Moment hierarchy for the spin-1 Heisenberg model on the martini lattice with the short diagonals of its nonagons, J = (−0.5, −0.5, 1, 1)

Spins 1 sit on the infinite martini lattice with the short diagonals of its nonagons. Its 2D cell has four sites (A, B1 to B3), and B1(0,1) is B1 shifted by (0,1) cells. Each cell's 15 bonds form four symmetry classes:
class 1, J₁ = −0.5: B1–B2, B1–B3, B2–B3 (making triangles)
class 2, J₂ = −0.5: A–B1(0,1), A–B2(1,0), A–B3 (making three-arm stars)
class 3, J₃ = 1: B1–B2(1,−1), B1–B3(0,−1), B2–B3(−1,0) (short diagonals, making triangles)
class 4, J₄ = 1: A–B1, A–B1(1,0), A–B2, A–B2(0,1), A–B3(1,0), A–B3(0,1) (short diagonals, making a connected net)
H = Σ J Sᵢ·Sⱼ counts each bond once, with ħ = 1. Bound the ground-state energy per site, e.

Bounds and proved ranges are rounded outwards (lower ends down, upper ends up). Gaps and percentages come from the printed numbers.

Let c₁, c₂, c₃, c₄ be the means of ⟨S·S⟩ over each class. Then e = −0.375 c₁ − 0.375 c₂ + 0.75 c₃ + 1.5 c₄. Adding angular momenta shows −c₁ ≥ −1 on a bond, −c₂ ≥ −1 on a bond, 6c₄ ≥ −7 on a six-arm star (A, B1, B2, B1(1,0), B2(0,1), B3(1,0), B3(0,1)) and 3c₃ ≥ −3 on a triangle (B1, B3(0,−1), B2(1,−1)). Multiplying by 0.375, 0.375, 0.25 and 0.25 and summing gives e ≥ −3.2500.

Any state bounds e from above. These repeat a unit along the given cell vectors, perhaps with commuting or disjoint gates on top, so that interval arithmetic can evaluate them on the infinite lattice.
optimized unit | repeated by | e ≤
24 unentangled spins | (3,−3) (1,1) | −1.5878
24 spins with 90 commuting gates exp(−iθSᶻSᶻ), one a bond, in local axes | (3,−3) (1,1) | −1.8129
one 9-site, one 8-site and one 7-site cluster | (3,−3) (1,1) | −1.7313
one 9-site, one 8-site and one 7-site cluster joined by eight 3-site gates | (3,−3) (1,1) | −1.8024

The matrix ⟨P†Q⟩ over any list of operators is positive semidefinite in every state. A ground state averaged over symmetries keeps its energy, so entries can be equated under translations and 6 point operations, and many vanish or coincide by spin symmetries and time reversal. Optimizing over the remaining entries, or moments, is a semidefinite program, whose dual certificate is verified in interval arithmetic. Lists are centred on A and B1, with 1 included, and reach is the sum of an operator's sites' distances from the centre, in bonds. For example, with A, B3, B1 as sites 0 to 2, the matrix's real part, summed over components, includes
P \ Q | S₀ | S₁ | S₂ | iS₀×S₁ | iS₀×S₂
S₀ | 2 | c₂ | c₄ | −c₂ | −c₄
S₁ | c₂ | 2 | c₁ | c₂ | 0
S₂ | c₄ | c₁ | 2 | 0 | c₄
iS₀×S₁ | −c₂ | c₂ | 0 | 4 − c₂ − ⟨(S₀·S₁)²⟩ | 2c₁ − Re⟨(S₀·S₁)(S₀·S₂)⟩
iS₀×S₂ | −c₄ | 0 | c₄ | 2c₁ − Re⟨(S₀·S₁)(S₀·S₂)⟩ | 4 − c₄ − ⟨(S₀·S₂)²⟩

rung | operators added (how many at each centre) | moments | e ≥ | relative gap to −1.8129 | uncertified c₁, c₂, c₃, c₄ | seconds
1 | Sᵢ to reach 1 (10+8) | 12 | −3.2890 | 81% | 1.02, −0.24, −0.96, −1.52 | <0.1
2 | Sᵢ to reach 2 (28+28) | 39 | −3.2890 | 81% | 1.02, −0.24, −0.96, −1.52 | <0.1
3 | Sᵢ·Sⱼ on bonds to reach 3 (51+45) | 260 | −3.2890 | 81% | 1.02, −0.24, −0.96, −1.52 | <0.1
4 | Sᵢ×Sⱼ on bonds to reach 2 (21+17) | 324 | −2.2036 | 22% | 0.47, −0.001, −0.78, −0.96 | 0.2
5 | rank-2 SᵢSⱼ on bonds to reach 2 (21+17) | 324 | −2.2036 | 22% | 0.47, −0.001, −0.78, −0.96 | 0.2
6 | products of spins two steps apart to reach 2 (126+93) | 1365 | −2.1710 | 20% | 0.49, −0.01, −0.79, −0.93 | 2
7 | Sᵢ to reach 6 (205+211); Sᵢ×Sⱼ on bonds to reach 5 (132+132); rank-2 SᵢSⱼ on bonds to reach 3 (51+45) | 4470 | −2.1106 | 16% | 0.50, −0.03, −0.75, −0.91 | 68
Rank 2 is the symmetric traceless part of the tensor product, and pairs two steps apart get all three products. Three-spin products live on connected triples, as Sᵢ(Sⱼ·Sₖ) and Sᵢ·(Sⱼ×Sₖ). The levels of a bond require −c₁ ≥ −1, but rungs 1, 2 and 3 have −1.02, −1.02 and −1.02. Rung 4 has −0.47.

Starting from rung 6's −2.1710, each group of operators is either dropped or extended by one shell, and the extensions' gains were used to choose rung 7:
operators | e ≥ if dropped | next reach (how many) | moments | e ≥ if extended
Sᵢ | −2.8482 | 3 (55+57) | 1407 | −2.1318
Sᵢ·Sⱼ on bonds | −2.4233 | 4 (78+78) | 1764 | −2.1710
Sᵢ×Sⱼ on bonds | −2.4488 | 3 (51+45) | 1995 | −2.1424
rank-2 SᵢSⱼ on bonds | −2.1710 | 3 (51+45) | 1995 | −2.1710
products of spins two steps apart | −2.2036 | not run | – | –
three-spin products | absent | 2 (144+84) | 1887 | −2.1484
Dropping Sᵢ costs most, 0.6772 or 189% of that rung's gap. Of the extensions that were run, that of Sᵢ gains most, 0.0392 or 11% of that rung's gap.

Rung 7 raises the −3.2500 worked out above to −2.1106, with a separate certificate that isn't printed. So −2.1106 ≤ e ≤ −1.8129, which is 0.2251 to 0.5228 below the unentangled state's −1.5878. Diagonalizing 12 sites with periods (1,1) (1,−2) gives an uncertified −1.3970, which the upper bound rules out for the infinite lattice. Minimizing and maximizing a mean under rung 6 and e ≤ −1.8129 bounds it too.
symmetry-averaged mean | rung 7, uncertified | best trial state | proved range
c₁ | 0.504 | 0.515 | −0.235 to 0.908
c₂ | −0.026 | −0.072 | −0.565 to 0.436
c₃ | −0.747 | −0.571 | not run
c₄ | −0.914 | −0.812 | −1.063 to −0.590
S·S on A–A(1,0) (2 steps) | 0.095 | not run | −0.582 to 0.812
S·S on A–B1(1,1) (2 steps) | 0.232 | not run | −0.420 to 0.918
S·S on A–B1(1,−1) (3 steps) | −0.110 | not run | ≥ −1.524
S·S on A–B1(−1,0) (3 steps) | 0.091 | not run | not run
S·S on A–B1(1,2) (4 steps) | 0.100 | not run | not run

At other values of J₂, rung 6 and a state with commuting gates, its repeating unit and angles chosen afresh for each row, give these bounds, beside the rung's uncertified means:
J₂ | e ≥ | e ≤ | relative gap | c₁ | c₂ | c₃ | c₄ | S·S on A–A(1,0)
−1.1 | −2.1979 | −1.8132 | 21% | 0.44 | 0.12 | −0.77 | −0.90 | −0.05
−0.9 | −2.1825 | −1.8052 | 21% | 0.46 | 0.08 | −0.78 | −0.91 | −0.02
−0.7 | −2.1733 | −1.8060 | 20% | 0.47 | 0.04 | −0.79 | −0.92 | 0.02
−0.3 | −2.1764 | −1.8279 | 19% | 0.51 | −0.06 | −0.78 | −0.95 | 0.12
−0.1 | −2.1904 | −1.8514 | 18% | 0.53 | −0.12 | −0.76 | −0.96 | 0.17
0.3 | −2.2457 | −1.9568 | 15% | 0.59 | −0.25 | −0.68 | −0.97 | 0.25